A one-dimensional cluster A₃B with contact forces

The real line holds three bosons A of mass 2 and one particle B of mass 1. H = Σpᵢ²/2mᵢ + Σgᵢⱼδ(xᵢ − xⱼ) over six pairs (ħ = 1), where g(AA) = −2 and g(AB) = −3. Is A₃B stable, and where is the bottom E of its spectrum?

Decimal bounds, including those on the margin of stability, are rounded outwards (lower ones down, upper ones up). Percentages come from the printed bounds.

A pair of reduced mass μ has the cusp exp(−κ|x|), with κ = −μg: κ(AA) = 2 × 1 = 2 and κ(AB) = 3 × 2/3 = 2. So A₂ is bound at −½ × 2 × 2 = −2 and AB is bound at −½ × 2 × 3 = −3.

Hall–Post: the internal kinetic energy is the sum of the pairs' relative ones with weights (mᵢ + mⱼ)/7, and each weight divides that pair's energy. That gives E ≥ −3 × 2/(4/7) − 3 × 3/(3/7) = −63/2 = −31.5000.

Barta: E is at least the least Hψ/ψ of any positive ψ. The product ψ of the six cusps cancels every δ, and decays in each gap at the rate a = Σκ of the pairs spanning it. With vᵢ = −∂ᵢ ln ψ/mᵢ, the two orderings up to reflection have
ordering | a | v | Hψ/ψ = −Σ½mv² | probability
AAAB | 6, 8, 6 | −3, −1, 1, 6 | −9 − 1 − 1 − 18 = −29 | 1/2
AABA | 6, 8, 6 | −3, −1, 2, 3 | −9 − 1 − 2 − 9 = −21 | 1/2
The least value, in AAAB, proves E ≥ −29. The probabilities go as 1/Πa, and averaging gives E ≤ −25.

The v need not be a gradient. Squaring ∂ᵢ + mᵢvᵢ proves E ≥ −max Σ½mv² whenever the separation speeds of two neighbours, before and after their exchange, add up to at least −2g: 4 for AA and 6 for AB. The optimum rounds to this, with v reversed and negated in mirror images.
ordering | v | Σ½mv²
AAAB | −2.91, −0.91, 1.09, 5.43 | 25.22675
AABA | −3.19, −1.19, 1.81, 3.47 | 25.27115
In AAAB, for instance, AA has 2 × 2 = 4 and AB has 4.34 + 1.66 = 6 with AABA. Hence E ≥ −25.27115.

For an upper bound, let the rate in a gap depend freely on the two groups that it separates: a = 6.2 for A–A₂B, 5.6 for B–A₃ and 8.1 for A₂–AB.
ordering | probability | v | Σ½mv² | contacts Σga
AAAB | 0.5254 | −3.1, −0.95, 1.25, 5.6 | 27.76 | −12.4 − 16.2 − 16.8 = −45.4
AABA | 0.4746 | −3.1, −0.95, 1.9, 3.1 | 21.93 | −12.4 − 24.3 − 18.6 = −55.3
The unrounded entries give E ≤ −25.1088, and sums of 3, 8 and 24 such functions, with identical particles told apart and then symmetrized, give −25.1372, −25.1519 and −25.1548 (1.2 s).

Against E ≤ −25.1548, relative gaps are 25% for Hall–Post, 15% for Barta and 0.36% for the unrounded v, whose bound is −25.2463 (7 ms). Uncertified, the optimum's multipliers (and the trial state) give probability 0.561 (0.539) to AAAB and 0.439 (0.461) to AABA, while ⟨δ⟩ is 3.44 (3.49) for AA and 3.31 (3.27) for AB.

The same bound on the fragments gives thresholds of at least −10.7621 for A + A₂B, −8 for B + A₃ and −5 for A₂ + AB. So A₃B is stable, by at least 14.3927, or about 57% of |E|.